Casimir inequalities for a spin-(1, ½) Heisenberg strip with two sites and two triangles per cell

Each cell n ∈ ℤ has spins aₙ and bₙ of lengths 1 and ½ (ħ = 1), and

H = Σₙ [aₙ·bₙ + 2 aₙ·aₙ₊₁ + aₙ·bₙ₊₁ + bₙ·aₙ₊₁].

Bound the ground-state energy per cell, e, in exact rationals by adding angular momenta.

Bounds and percentage ranges are rounded outwards (lower ends down, upper ends up). The gap and percentages come from the printed bounds.

Averaged over n, let x = ⟨aₙ·bₙ⟩, y = ⟨aₙ·aₙ₊₁⟩ and z = ⟨aₙ·bₙ₊₁ + bₙ·aₙ₊₁⟩/2, so that e = x + 2y + 2z. A block here is two groups of spins, with one coupling inside each and one between them. The pairs in a group of total length A add up to [A(A + 1) − Σs(s + 1)]/2, and groups of lengths A ≥ B have a scalar product in [−B(A + 1), AB]. A block's lowest level, averaged over its images under the lattice's symmetries, is a linear inequality on the means, and a linear program combines these.

Single bonds give x ≥ −1, y ≥ −2 and z ≥ −1, so e ≥ −1 − 4 − 2 = −7.

Blocks of three spins:
- (a₁ + b₁ + a₂)² ≥ 3/4 (spin ½ or more) puts its three pairs' sum at or above (3/4 − 2×2 − 3/4)/2, so x + y + z ≥ −2 (the last optimum had −4).
- a₂·(a₁ + a₃) ≥ −1×(2 + 1), so y ≥ −3/2 (was −2).
- b₂·(a₁ + a₃) ≥ −½×(2 + 1), so z ≥ −3/4 (was −1).
Then e = (x + y + z) + y + z ≥ −2 − 3/2 − 3/4 = −17/4 = −4.25. An optimal point is x = 1/4, y = −3/2, z = −3/4.

Blocks of four spins:
- With a₂ + b₂ of length ½ or 3/2, (a₁ + a₃)·(a₂ + b₂) + 2 a₂·b₂ is at least −3/2 − 2 = −7/2 or −9/2 + 1 = −7/2, so x + y + z ≥ −7/4 (was −2).
- a₂·(a₁ + b₁ + a₃) ≥ −1×(5/2 + 1), so 2y + z ≥ −7/2 (was −15/4).
Then e = (x + y + z) + (1/2)(2y + z) + (1/2)z ≥ −7/4 − 7/4 − 3/8 = −31/8 = −3.875. An optimal point is x = 3/8, y = −11/8, z = −3/4.

Blocks of five spins:
- a₂·(a₁ + b₁ + a₃ + b₃) ≥ −1×(3 + 1), so y + z ≥ −2 (was −17/8).
Then e = (x + y + z) + (y + z) ≥ −7/4 − 2 = −15/4 = −3.75. An optimal point is x = 1/4, y = −3/2, z = −1/2. Such blocks of six gain nothing in x, y and z alone.

Bring in the uncoupled p = ⟨aₙ·bₙ₊₂ + bₙ·aₙ₊₂⟩/2, q = ⟨aₙ·aₙ₊₂⟩ and r = ⟨bₙ·bₙ₊₂⟩, which must cancel in the end:
- With a₁ + b₁ + a₃ + b₃ of length 0, 1, 2 or 3, 3 a₂·(a₁ + b₁ + a₃ + b₃) + a₁·b₁ + a₁·a₃ + a₁·b₃ + b₁·a₃ + b₁·b₃ + a₃·b₃ is at least 0 − 11/4 = −11/4, −6 − 7/4 = −31/4, −9 + 1/4 = −35/4 or −12 + 13/4 = −35/4, so 2x + 6y + 6z + 2p + q + r ≥ −35/4.
- With a₁ + b₁ and a₃ + b₃ of lengths (½, ½), (½, 3/2), (3/2, ½) or (3/2, 3/2), −3 (a₁ + b₁)·(a₃ + b₃) + a₁·b₁ + 3 a₃·b₃ is at least −3/4 − 1 − 3 = −19/4, −9/4 − 1 + 3/2 = −7/4, −9/4 + 1/2 − 3 = −19/4 or −27/4 + 1/2 + 3/2 = −19/4, so 4x − 6p − 3q − 3r ≥ −19/4.
Then e = (3/10)(2x + 6y + 6z + 2p + q + r) + (1/10)(4x − 6p − 3q − 3r) + (1/5)(y + z) ≥ −21/8 − 19/40 − 2/5 = −7/2 = −3.5. An optimal point is x = 1/2, y = −5/4, z = −3/4, p = 1/2, q = 1, r = 1/4.

All two-group blocks of up to six among seven consecutive spins (ordered a₁, b₁, a₂, …), with 10 unknowns, stay at −7/2. The uncoupled p, q and r were picked with hindsight, by trying subsets of the means in this program's certificate.

From above, take products of blocks in which two groups at full length are coupled to their least total spin. The projection theorem gives the moments, and a bond between blocks has their product. Periods of 1, 2, 3 and 4 cells were searched.
- Single spins, repeated every two cells: point a₁, b₁ up and a₂, b₂ down. Then x = 1/2, y = −1 and z = −1/2, so e ≤ −5/2 = −2.5.
- Pairs: nothing lower was found.
- Up to four spins, repeated every four cells: couple a₂ + b₂ + a₄ (spin 5/2) with a₃ to total spin 3/2, pointing down, so that, for example, ⟨b₂·a₃⟩ = −7/10, ⟨a₂·a₃⟩ = −7/5, ⟨bᶻ₂⟩ = −21/50, ⟨aᶻ₂⟩ = −21/25 and ⟨aᶻ₃⟩ = 3/5; point a₁, b₁, b₃ up and b₄ down. Then x = (2×1/2 + 3/10 + 21/50)/4 = 43/100, y = (−2×21/25 − 2×7/5)/4 = −28/25 and z = (−5×21/50 − 7/10 − 1/2 − 3/10)/8 = −9/20, so e ≤ −271/100 = −2.71.

Numerically, weighted clusters of 10 spins certify e ≥ −3.405 (2 s for the best cluster tried), and a matrix-product state of bond dimension 32 certifies e ≤ −3.316 (1 s). The gap between the rational bounds −7/2 and −271/100 is 0.790, about 24% of |e| ≈ 3.316. By the numerical bounds, the rational lower bound's own error is 12 to 24% of that gap.

The matrix-product state has x = 0.462, y = −1.282, z = −0.607, p = 0.414, q = 0.816 and r = 0.225 (uncertified). Its excess over −7/2, which includes its own error, is the sum of each inequality's slack times its multiplier:

inequality | slack | multiplier | product
2x + 6y + 6z + 2p + q + r ≥ −35/4 | 0.209 | 3/10 | 0.063
4x − 6p − 3q − 3r ≥ −19/4 | 0.991 | 1/10 | 0.099
y + z ≥ −2 | 0.111 | 1/5 | 0.022

These products, from the rounded means, add up to 0.184.

With coupling J on the x and z bonds, e = Jx + 2y + 2Jz. Keep to coupled pairs. Other blocks then matter too:
- With a₁ + a₂ of length 0, 1 or 2, 4 b₁·(a₁ + a₂) + a₁·a₂ is at least 0 − 2 = −2, −4 − 1 = −5 or −6 + 1 = −5, so 4x + y + 4z ≥ −5.

J | optimal x, y, z | e ≥
0 to 1 | 1/4, −3/2, −1/2 | −3 − (3/4)J
1 to 2 | 1/4, −5/4, −3/4 | −5/2 − (5/4)J
2 to 8 | −1/3, −2/3, −3/4 | −4/3 − (11/6)J